Which occupied and virtual blocks of T1 and T2 matter: 7 electrons in 6 orbitals of the radical cation of oxirane with its C1–O bond stretched to 2.00 Å

C₂H₄O⁺, the radical cation of oxirane (SMILES C1CO1, with its heavy atoms numbered from the left), with its C1–O bond stretched from 1.36 to 2.00 Å. Its heavy atoms lie in the xy plane. Bond lengths in Å: C1–C2 1.49. We keep 7 electrons in 6 localized ROHF/cc-pVDZ orbitals of the doublet, and freeze the other 16. Filled in the mean field: 1 = sp(O), 2 = σ(C1–C2), 3 = pz(O). Half filled: 4 = p(O). Empty: 5 = p(C1), 6 = σ*(C1–C2).

H = Σ h_pq E_pq + ½ Σ (pq|rs)(E_pq E_rs − δ_qr E_ps), where E_pq = a_p†a_q + b_p†b_q, and a and b annihilate up and down electrons. Our bounds are for this finite model, defined by these rounded integrals, with h_pq = h_qp, (pq|rs) = (qp|rs) = (rs|pq) and all others zero. Repulsion integrals under 6 were replaced by their mean field. All energies are in millihartree.
h11 = −4674, h22 = −3399, h33 = −4234, h44 = −4122, h55 = −2580, h66 = −2364, h12 = −14, h14 = −35, h15 = −28, h16 = −10, h24 = −283, h25 = 40, h26 = 106, h45 = −364, h46 = −143, h56 = −14
(11|11) = 888, (11|22) = 293, (11|33) = 739, (11|44) = 702, (11|55) = 282, (11|66) = 288, (22|22) = 709, (22|33) = 324, (22|44) = 352, (22|55) = 499, (22|66) = 630, (33|33) = 784, (33|44) = 672, (33|55) = 292, (33|66) = 320, (44|44) = 710, (44|55) = 326, (44|66) = 342, (55|55) = 598, (55|66) = 466, (66|66) = 625
(13|13) = 118, (14|14) = 110, (15|15) = 9, (24|24) = 32, (25|25) = 36, (26|26) = 145, (34|34) = 36, (45|45) = 45, (46|46) = 14, (56|56) = 27
(11|12) = 15, (11|16) = −8, (11|24) = 76, (11|26) = −18, (11|45) = 122, (11|46) = 53, (22|12) = −17, (22|14) = 21, (22|15) = 13, (22|16) = 9, (22|24) = −62, (22|25) = −25, (22|26) = 10, (22|45) = −32, (22|46) = −26, (22|56) = −11, (33|12) = 6, (33|24) = 72, (33|26) = −29, (33|45) = 108, (33|46) = 44, (44|14) = −6, (44|24) = 71, (44|26) = −15, (44|45) = 109, (44|46) = 43, (55|14) = 24, (55|15) = 16, (55|24) = −35, (55|25) = −21, (55|26) = 108, (55|45) = −53, (55|46) = −30, (55|56) = −7, (66|12) = −14, (66|14) = 12, (66|15) = 9, (66|16) = 8, (66|24) = −49, (66|25) = −15, (66|26) = −28, (66|45) = −27, (66|46) = −19, (66|56) = −8
(12|14) = 14, (14|15) = 31, (14|16) = 15, (14|26) = 6, (14|45) = −6, (15|26) = 6, (23|34) = 6, (24|25) = −7, (24|26) = −18, (24|45) = 29, (24|46) = 16, (24|56) = −7, (25|26) = −6, (25|56) = 29, (26|45) = −24, (26|46) = −27, (34|35) = 9, (45|46) = 20

We want the energy E of the lowest doublet to within 0.4, using only some blocks of the three-index conditions. A block takes each factor from one class of the mean field's orbitals: occupied (o), {1,2,3}; singly occupied (s), {4}; virtual (v), {5,6}. The variational 2-RDM (two-electron reduced density matrix) lower bound, or bootstrap, is a semidefinite program. Its unknowns are the one- and two-body moments (expectation values), and it minimizes ⟨H⟩ under conditions that the true state meets. The moments that it finds, the minimizer, need not be those of any state. They can be taken real, and averaged over spin rotations and the changes of orbitals' signs that leave H unchanged. For an open shell, averaging over rotations makes the program smaller but the bound weaker. We start with the sum rules ⟨N⟩ = 7, ⟨E_pq N⟩ = 7⟨E_pq⟩ and ⟨S²⟩ = ¾, and with ⟨O†O⟩ ≥ 0 for every O that removes two electrons (the P condition), adds two (Q) or moves one (G). At each step we try further conditions, shortlist them, and from that list keep the cheapest that meets the target, or else the cheapest that gains at least three quarters as much as the best. A new block can be a matrix of its own, or share one with other blocks, which adds the entries between them. If it joins the last matrix that we kept, we count only the rise in cost.

For orbital 1, say, α1 = a1†a1, β1 = b1†b1, α1′ = 1 − α1, n1 = E11, m1 = 2 − n1, q1 = n1 − 1, S1 is its spin, and s1 and d1 project on single and double occupation. A configuration lists the number of electrons in each orbital. The upper bound comes from a trial state, here the lowest doublet eigenvector, at −17916.934. Its main configurations, with their weights rounded down, are 221200 97.7%, 221110 0.81%, 201202 0.53%, 221020 0.23%, 211210 0.20%, 211111 0.18%. Numbers are computed in floating point unless they are called proved. Proved bounds are rounded outwards. Unproved energies and gains can be off by 1 in their last digit, as we round them so that they add up. Working uses the printed numbers, an expectation value given without working uses the unrounded moments, and a 0 may be a small number rounded.

Step 1. P, Q and G give −17921.515, which leaves a gap of 4.581. We show a few of the moments, rounded, in units of 10⁻⁴. We mostly pick ones that differ a lot from the trial state's, or that a test below depends on.
moment | meaning | trial state | minimizer
d6 | σ*(C1–C2) doubly occupied | 62 | 76
q3 | excess electrons in pz(O) | 0 | 897
s3 | pz(O) singly occupied | 10000 | 9102
m2q3 | holes in σ(C1–C2) times excess electrons in pz(O) | 0 | 72
S3·S6 | spin correlation of pz(O) and σ*(C1–C2) | 1 | 42
E54 | an electron from p(O) to p(C1) | −1027 | −1287
E62² | a pair from σ(C1–C2) to σ*(C1–C2) | −1460 | −1643
Against the trial state, the minimizer changes the terms of H that move no electrons by +8.42. Among the others, it saves most on moving an electron from p(O) to p(C1) (−2.71), then a pair from σ(C1–C2) to σ*(C1–C2) (−2.66), then an electron from σ(C1–C2) to p(C1) (−1.98).

To find the numbered tests, we scan thousands of simple three-index inequalities at the minimizer, and pick a few that it breaks, favouring short ones with a large estimated gain.

Erdahl's T1 condition is ⟨O†O + OO†⟩ ≥ 0 for any sum O of products of three annihilators. The three-body terms cancel.
(1) This tests the spins and occupations of σ(C1–C2), pz(O) and σ*(C1–C2) with the T1 operators u = a2b3a6, v = a2a3b6 and w = b2a3a6, writing (u,v) for ⟨u†v + vu†⟩.
(u,u) = ⟨α2β3α6 + α2′β3′α6′⟩ = ⟨α2′ − α2′β3 − α2′α6 + β3α6⟩ = 118 − 89 − 83 + 35 = −19, which is already impossible
(v,v) = ⟨α2α3β6 + α2′α3′β6′⟩ = ⟨α2′ − α2′α3 − α2′β6 + α3β6⟩ = 118 − 65 − 76 + 35 = 12
(w,w) = ⟨β2α3α6 + β2′α3′α6′⟩ = ⟨β2′ − β2′α3 − β2′α6 + α3α6⟩ = 118 − 89 − 76 + 63 = 16
(u,v) = ⟨−a3†b6†b3a6⟩ = 28
(u,w) = ⟨−a2†b3†b2a3⟩ = 24
(v,w) = ⟨−a2†b6†b2a6⟩ = −7
For O = 3u − 2v − w, (O,O) = 9(−19) + 4(12) + 16 − 12(28) − 6(24) + 4(−7) = −615, which is impossible. The trial state gives 171.

T2 is like T1, but for products of a creator followed by two annihilators.
(2) This tests the spins and occupations of pz(O) and σ*(C1–C2) with the T2 operators u = b6†b3a6, v = α6a3 and w = β6a3.
(u,u) = ⟨β3α6β6′ + β3′α6′β6⟩ = ⟨β6 + β3α6 − β3β6 − α6β6⟩ = 91 + 35 − 63 − 76 = −13, which is already impossible
(v,v) = ⟨α3α6 + α3′α6⟩ = ⟨α6⟩ = 91
(w,w) = ⟨α3β6 + α3′β6⟩ = ⟨β6⟩ = 91
(u,v) = ⟨−a3†b6†b3a6⟩ = 28
(u,w) = ⟨a3†b6†b3a6⟩ = −28
(v,w) = ⟨α6β6⟩ = 76
For O = 2u − v + w, (O,O) = 4(−13) + 91 + 91 − 4(28) + 4(−28) − 2(76) = −246, which is impossible. The trial state gives 77.

A condition's cost is its number of Lagrange multipliers: one for an equation or inequality, and r(r + 1)/2 for each spin block with r rows, which makes 2034 for P, Q and G. Its least eigenvalue is that of its matrix at the current minimizer, in the moments' units, with a row for each distinct product of operators. Its gain is the rise in the bound when we add it and solve again.
condition | cost | least eigenvalue | gain
T1 on ooo | 37 | 861 | 0.000
T1 on oos | 51 | 399 | 0.000
T1 on oov | 192 | −47 | 0.367
T1 on oss | 6 | 4427 | 0.000
T1 on osv | 99 | −20 | 0.151
T1 on ovv | 84 | −22 | 0.456
T1 on ssv | 3 | 4.8 | 0.000
T1 on svv | 11 | 414 | 0.000
T1 on vvv | 3 | 9659 | 0.000
T2 on o†oo | 423 | −20 | 0.056
T2 on o†os | 216 | −17 | 0.056
T2 on o†ov | 837 | −17 | 0.070
T2 on o†ss | 6 | 78 | 0.000
T2 on o†sv | 99 | 411 | 0.000
T2 on o†vv | 84 | 5239 | 0.000
T2 on s†oo | 51 | 453 | 0.000
T2 on s†os | 27 | 456 | 0.000
T2 on s†ov | 99 | −21 | 0.138
T2 on s†ss | 1 | 9396 | 0.000
T2 on s†sv | 13 | 443 | 0.000
T2 on s†vv | 11 | 9248 | 0.000
T2 on v†oo | 192 | 809 | 0.000
T2 on v†os | 99 | 4815 | 0.000
T2 on v†ov | 378 | −43 | 0.160
T2 on v†ss | 3 | 8827 | 0.000
T2 on v†sv | 46 | −19 | 0.114
T2 on v†vv | 39 | −3.3 | 0.006
We keep T1 on ovv, and the gap falls to 4.125.

Step 2.
moment | meaning | trial state | minimizer
q3 | excess electrons in pz(O) | 0 | 858
s3 | pz(O) singly occupied | 10000 | 9142
S2·S3 | spin correlation of σ(C1–C2) and pz(O) | 2 | 45
S3·S6 | spin correlation of pz(O) and σ*(C1–C2) | 1 | 39
E54 | an electron from p(O) to p(C1) | −1027 | −1294

(3) This tests the spins and occupations of σ(C1–C2), pz(O) and σ*(C1–C2) with the T1 operators u = a2b3a6, v = a2a3b6 and w = b2a3a6.
(u,u) = ⟨α2β3α6 + α2′β3′α6′⟩ = ⟨α2′ − α2′β3 − α2′α6 + β3α6⟩ = 127 − 94 − 82 + 28 = −21, which is already impossible
(v,v) = ⟨α2α3β6 + α2′α3′β6′⟩ = ⟨α2′ − α2′α3 − α2′β6 + α3β6⟩ = 127 − 64 − 75 + 28 = 16
(w,w) = ⟨β2α3α6 + β2′α3′α6′⟩ = ⟨β2′ − β2′α3 − β2′α6 + α3α6⟩ = 127 − 94 − 75 + 54 = 12
(u,v) = ⟨−a3†b6†b3a6⟩ = 26
(u,w) = ⟨−a2†b3†b2a3⟩ = 30
(v,w) = ⟨−a2†b6†b2a6⟩ = −7
For O = 2u − v − w, (O,O) = 4(−21) + 16 + 12 − 4(26) − 4(30) + 2(−7) = −294, which is impossible. The trial state gives 67.

(4) This tests the spins and occupations of σ(C1–C2), pz(O) and σ*(C1–C2) with the T2 operators u = b6†b3a6 and v = b2†a2b3.
(u,u) = ⟨β3α6β6′ + β3′α6′β6⟩ = ⟨β6 + β3α6 − β3β6 − α6β6⟩ = 90 + 28 − 54 − 74 = −10, which is already impossible
(v,v) = ⟨α2β2′β3 + α2′β2β3′⟩ = ⟨α2′ − α2′β2′ − α2′β3 + β2′β3⟩ = 127 − 85 − 94 + 64 = 12
(u,v) = ⟨a2†b6†b2a6⟩ = 7
For O = 2u − v, (O,O) = 4(−10) + 12 − 4(7) = −56, which is impossible. The trial state gives 39.

From here on we list a block on its own only if its least eigenvalue is negative, and among the six lowest for single blocks. We try only a few shared matrices: up to five that add a block to the last matrix that we kept and, from step 3, up to two that pair new blocks of the other type, T1 or T2. Where there are more to choose from, we compare their least eigenvalues, and favour low ones. We solve with 31 conditions, and list 11.
condition | cost | least eigenvalue | gain
T1 on oov | 192 | −50 | 0.369
T1 on osv | 99 | −19 | 0.157
T2 on o†oo | 423 | −18 | 0.034
T2 on o†ov | 837 | −11 | 0.027
T2 on s†ov | 99 | −8.0 | 0.021
T2 on v†ov | 378 | −38 | 0.115
T1 on ovv and oov in one matrix | 426 | −54 | 0.851
T1 on ovv and oss in one matrix | 42 | −18 | 0.155
T1 on ovv and osv in one matrix | 261 | −20 | 0.290
T1 on ovv and ssv in one matrix | 27 | −15 | 0.196
T1 on ovv and vvv in one matrix | 27 | −24 | 0.407
We keep T1 on ovv and oov in one matrix, and the gap falls to 3.274.

Step 3.
moment | meaning | trial state | minimizer
q3 | excess electrons in pz(O) | 0 | 895
s3 | pz(O) singly occupied | 10000 | 9104
m2m4 | holes in σ(C1–C2) times holes in p(O) | 31 | 188
m2n5 | holes in σ(C1–C2) times electrons in p(C1) | 71 | 230
E54 | an electron from p(O) to p(C1) | −1027 | −1252

(5) This tests the amplitude for moving two electrons from p(O) to p(C1) and σ*(C1–C2) with the T1 operators u = a2b5a6, v = a4b5a6 and w = a2a4b4.
(u,u) = ⟨α2β5α6 + α2′β5′α6′⟩ = ⟨α2′ − α2′β5 − α2′α6 + β5α6⟩ = 121 − 56 − 79 + 27 = 13
(v,v) = ⟨α4β5α6 + α4′β5′α6′⟩ = ⟨α4′ − α4′β5 − α4′α6 + β5α6⟩ = 584 − 71 − 27 + 27 = 513
(w,w) = ⟨α2α4β4 + α2′α4′β4′⟩ = ⟨1 − α2′ − α4′ − β4′ + α2′α4′ + α2′β4′ + α4′β4′⟩ = 10000 − 121 − 584 − 584 + 34 + 60 + 70 = 8875
(u,v) = ⟨−a4†a2 + a4†a2β5 + a4†a2α6⟩ = −114 + 25 + 20 = −69
(u,w) = ⟨−a6†b5†b4a4⟩ = 325
(v,w) = ⟨a6†b5†b4a2⟩ = 227
For O = 20u + 3v − w, (O,O) = 400(13) + 9(513) + 8875 + 120(−69) − 40(325) − 6(227) = −3950, which is impossible. The trial state gives 5217.

(6) This tests the amplitude for moving an electron from σ(C1–C2) to p(O) with the T2 operators u = b4†a2a6, v = b2†a2a4 and w = b4†a4a6.
(u,u) = ⟨α2β4′α6 + α2′β4α6′⟩ = ⟨α2′ − α2′β4′ − α2′α6 + β4′α6⟩ = 121 − 60 − 79 + 29 = 11
(v,v) = ⟨α2β2′α4 + α2′β2α4′⟩ = ⟨β2′ − α2′β2′ + α2′α4′ − β2′α4′⟩ = 121 − 82 + 34 − 60 = 13
(w,w) = ⟨α4β4′α6 + α4′β4α6′⟩ = ⟨α4′ − α4′β4′ − α4′α6 + β4′α6⟩ = 584 − 70 − 27 + 29 = 516
(u,v) = ⟨−a6†b2†b4a4⟩ = −16
(u,w) = ⟨−a4†a2 + a4†a2β4′ + a4†a2α6⟩ = −114 + 19 + 20 = −75
(v,w) = ⟨a6†b2†b4a2⟩ = −9
For O = 6u + 4v + w, (O,O) = 36(11) + 16(13) + 516 + 48(−16) + 12(−75) + 8(−9) = −620, which is impossible. The trial state gives 680.

We solve with 32 conditions, and list 11.
condition | cost | least eigenvalue | gain
T1 on osv | 99 | −8.5 | 0.026
T2 on o†oo | 423 | −0.14 | 0.001
T2 on o†ov | 837 | −0.46 | 0.004
T2 on v†sv | 46 | −1.3 | 0.001
T1 on ovv, oov and oss in one matrix | 96 | −12 | 0.073
T1 on ovv, oov and osv in one matrix | 513 | −28 | 0.322
T1 on ovv, oov and ssv in one matrix | 63 | −17 | 0.071
T1 on ovv, oov and svv in one matrix | 140 | −11 | 0.240
T1 on ovv, oov and vvv in one matrix | 63 | −14 | 0.125
T2 on s†ov and v†sv in one matrix | 265 | −12 | 0.078
T2 on v†ov and v†sv in one matrix | 664 | −11 | 0.096
We keep T1 on ovv, oov and osv in one matrix, and the gap falls to 2.952.

Step 4.
moment | meaning | trial state | minimizer
q3 | excess electrons in pz(O) | 0 | 786
s3 | pz(O) singly occupied | 10000 | 9213
m2n5 | holes in σ(C1–C2) times electrons in p(C1) | 71 | 213
m4n5 | holes in p(O) times electrons in p(C1) | 217 | 392
E54 | an electron from p(O) to p(C1) | −1027 | −1187
Against the trial state, the minimizer changes the terms of H that move no electrons by +6.27. Among the others, it saves most on moving an electron from p(O) to p(C1) (−2.26), then a pair from σ(C1–C2) to σ*(C1–C2) (−2.13), then an electron from σ(C1–C2) to p(C1) (−1.71).

(7) This tests the amplitude for moving two electrons from p(O) to p(C1) and σ*(C1–C2) with the T1 operators u = a2b5a6, v = a4b4a5 and w = a2a4b4.
(u,u) = ⟨α2β5α6 + α2′β5′α6′⟩ = ⟨α2′ − α2′β5 − α2′α6 + β5α6⟩ = 122 − 52 − 79 + 22 = 13
(v,v) = ⟨α4β4α5 + α4′β4′α5′⟩ = ⟨α5 + α4′β4′ − α4′α5 − β4′α5⟩ = 160 + 62 − 129 − 67 = 26
(w,w) = ⟨α2α4β4 + α2′α4′β4′⟩ = ⟨1 − α2′ − α4′ − β4′ + α2′α4′ + α2′β4′ + α4′β4′⟩ = 10000 − 122 − 515 − 515 + 37 + 53 + 62 = 9000
(u,v) = 0
(u,w) = ⟨−a6†b5†b4a4⟩ = 323
(v,w) = ⟨a5†a2 − a5†a2α4′ − a5†a2β4′⟩ = 323 − (−51) − 25 = 349
For O = 17u + 11v − w, (O,O) = 289(13) + 121(26) + 9000 + 374(0) − 34(323) − 22(349) = −2757, which is impossible. The trial state gives 3558.

We solve with 31 conditions, and list 9.
condition | cost | least eigenvalue | gain
T2 on o†oo | 423 | −0.03 | 0.000
T2 on o†ov | 837 | −0.34 | 0.003
T1 on ovv, oov, osv and oos in one matrix | 474 | −1.8 | 0.042
T1 on ovv, oov, osv and oss in one matrix | 132 | −9.0 | 0.149
T1 on ovv, oov, osv and ssv in one matrix | 87 | −12 | 0.078
T1 on ovv, oov, osv and svv in one matrix | 194 | −9.1 | 0.167
T1 on ovv, oov, osv and vvv in one matrix | 87 | −16 | 0.254
T2 on s†vv and v†sv in one matrix | 93 | −7.7 | 0.030
T2 on s†ov and v†sv in one matrix | 265 | −4.5 | 0.013
We keep T1 on ovv, oov, osv and vvv in one matrix, and the gap falls to 2.698.

Step 5.
moment | meaning | trial state | minimizer
q3 | excess electrons in pz(O) | 0 | 1048
s3 | pz(O) singly occupied | 10000 | 8952
m2n5 | holes in σ(C1–C2) times electrons in p(C1) | 71 | 217
E42 | an electron from σ(C1–C2) to p(O) | 98 | 233
E54 | an electron from p(O) to p(C1) | −1027 | −1175

(8) This tests the amplitude for moving an electron from σ(C1–C2) to p(O) with the T1 operators u = a2a5a6 and v = a4a5a6.
(u,u) = ⟨α2α5α6 + α2′α5′α6′⟩ = ⟨α2′ − α2′α5 − α2′α6 + α5α6⟩ = 124 − 58 − 78 + 13 = 1
(v,v) = ⟨α4α5α6 + α4′α5′α6′⟩ = ⟨α4′ − α4′α5 − α4′α6 + α5α6⟩ = 644 − 132 − 24 + 13 = 501
(u,v) = ⟨−a4†a2 + a4†a2α5 + a4†a2α6⟩ = −116 + 35 + 19 = −62
For O = 10u + v, (O,O) = 100(1) + 501 + 20(−62) = −639, which is impossible. The trial state gives 12.2.

We solve with 30 conditions, and list 11.
condition | cost | least eigenvalue | gain
T2 on o†oo | 423 | −0.18 | 0.000
T2 on o†os | 216 | −0.01 | 0.000
T2 on o†ov | 837 | −0.36 | 0.002
T2 on v†sv | 46 | −1.4 | 0.000
T1 on ovv, oov, osv, vvv and ooo in one matrix | 404 | −1.5 | 0.015
T1 on ovv, oov, osv, vvv and oos in one matrix | 492 | −3.2 | 0.056
T1 on ovv, oov, osv, vvv and oss in one matrix | 138 | −11 | 0.234
T1 on ovv, oov, osv, vvv and ssv in one matrix | 91 | −17 | 0.255
T1 on ovv, oov, osv, vvv and svv in one matrix | 202 | −9.1 | 0.312
T2 on s†vv and v†sv in one matrix | 93 | −9.9 | 0.047
T2 on v†ov and v†sv in one matrix | 664 | −5.7 | 0.033
We keep T1 on ovv, oov, osv, vvv and ssv in one matrix, and the gap falls to 2.443.

Step 6.
moment | meaning | trial state | minimizer
q3 | excess electrons in pz(O) | 0 | 1161
s3 | pz(O) singly occupied | 10000 | 8838
m2n5 | holes in σ(C1–C2) times electrons in p(C1) | 71 | 216
E42 | an electron from σ(C1–C2) to p(O) | 98 | 255
E54 | an electron from p(O) to p(C1) | −1027 | −1199

(9) This tests the amplitude for moving an electron from σ(C1–C2) to p(O) with the T1 operators u = a2a5a6, v = a2a4a6 and w = a4a5a6.
(u,u) = ⟨α2α5α6 + α2′α5′α6′⟩ = ⟨α2′ − α2′α5 − α2′α6 + α5α6⟩ = 2
(v,v) = ⟨α2α4α6 + α2′α4′α6′⟩ = ⟨α6 + α2′α4′ − α2′α6 − α4′α6⟩ = 18
(w,w) = ⟨α4α5α6 + α4′α5′α6′⟩ = ⟨α4′ − α4′α5 − α4′α6 + α5α6⟩ = 560
(u,v) = ⟨−a5†a4α2′ + a5†a4α6⟩ = 5
(u,w) = ⟨−a4†a2 + a4†a2α5 + a4†a2α6⟩ = −74
(v,w) = ⟨a5†a2α4′ − a5†a2α6⟩ = −86
For O = 6u + 2v + w, (O,O) = 36(2) + 4(18) + 560 + 24(5) + 12(−74) + 4(−86) = −408, which is impossible. The trial state gives 1.8.

We solve with 28 conditions, and list 10.
condition | cost | least eigenvalue | gain
T2 on o†oo | 423 | −0.35 | 0.000
T2 on o†os | 216 | −0.03 | 0.000
T2 on o†ov | 837 | −0.29 | 0.002
T2 on v†sv | 46 | −0.79 | 0.000
T1 on ovv, oov, osv, vvv, ssv and ooo in one matrix | 420 | −1.4 | 0.014
T1 on ovv, oov, osv, vvv, ssv and oos in one matrix | 510 | −4.9 | 0.080
T1 on ovv, oov, osv, vvv, ssv and oss in one matrix | 144 | −12 | 0.213
T1 on ovv, oov, osv, vvv, ssv and svv in one matrix | 210 | −14 | 0.423
T2 on s†vv and v†sv in one matrix | 93 | −7.4 | 0.011
T2 on v†ov and v†sv in one matrix | 664 | −4.4 | 0.004
We keep T1 on ovv, oov, osv, vvv, ssv and svv in one matrix, and the gap falls to 2.020.

Step 7.
moment | meaning | trial state | minimizer
m4 | holes in p(O) | 176 | 817
q3 | excess electrons in pz(O) | 0 | 595
s3 | pz(O) singly occupied | 10000 | 9405
E54 | an electron from p(O) to p(C1) | −1027 | −1184
E62² | a pair from σ(C1–C2) to σ*(C1–C2) | −1460 | −1544
Against the trial state, the minimizer changes the terms of H that move no electrons by +4.44. Among the others, it saves most on moving an electron from p(O) to p(C1) (−1.97), then a pair from σ(C1–C2) to σ*(C1–C2) (−1.22), then an electron from σ(C1–C2) to p(C1) (−0.93).

We solve with 26 conditions, and list 8.
condition | cost | least eigenvalue | gain
T2 on o†os | 216 | −0.01 | 0.000
T2 on o†ov | 837 | −0.40 | 0.004
T2 on v†sv | 46 | −7.1 | 0.014
T1 on ovv, oov, osv, vvv, ssv, svv and ooo in one matrix | 453 | −0.70 | 0.007
T1 on ovv, oov, osv, vvv, ssv, svv and oos in one matrix | 549 | −5.0 | 0.102
T1 on ovv, oov, osv, vvv, ssv, svv and oss in one matrix | 156 | −6.3 | 0.137
T2 on s†vv and v†sv in one matrix | 93 | −12 | 0.036
T2 on v†ov and v†sv in one matrix | 664 | −10 | 0.033
The last addition has raised the gain of T2 on s†vv and v†sv in one matrix from 0.011 to 0.036. We keep T1 on ovv, oov, osv, vvv, ssv, svv and oss in one matrix, and the gap falls to 1.883.

We stop here, at our limit of seven steps.

T2′ extends T2 by letting each of its two squares add its own single annihilators, on any of the same orbitals, to O.
These seven additions cost 1567, and fall short of the target. For comparison, P, Q and G would leave 1.752 with all of T1 at a cost of 2695, or 0.195 with all of T2′ at a cost of 30201.

For the member of the multiplet with Sz = S, which S₊ annihilates, instead of the average over rotations, P, Q and G alone would cost 5772 and leave an energy gap of 2.232.

For the conditions that we kept, the Lagrange multipliers write H as a constant plus terms with nonnegative expectation values (a sum-of-squares certificate, too long to print). Rounding them and the trial state, checking in exact arithmetic and rounding the result outwards proves −17918.817 ≤ E ≤ −17916.933.
Evaluating the certificate in the trial state shows where the remaining gap is, rounded so as to add up: 0.126 in P, 0.183 in Q, 1.205 in G and 0.369 in T1 on ovv, oov, osv, vvv, ssv, svv and oss in one matrix.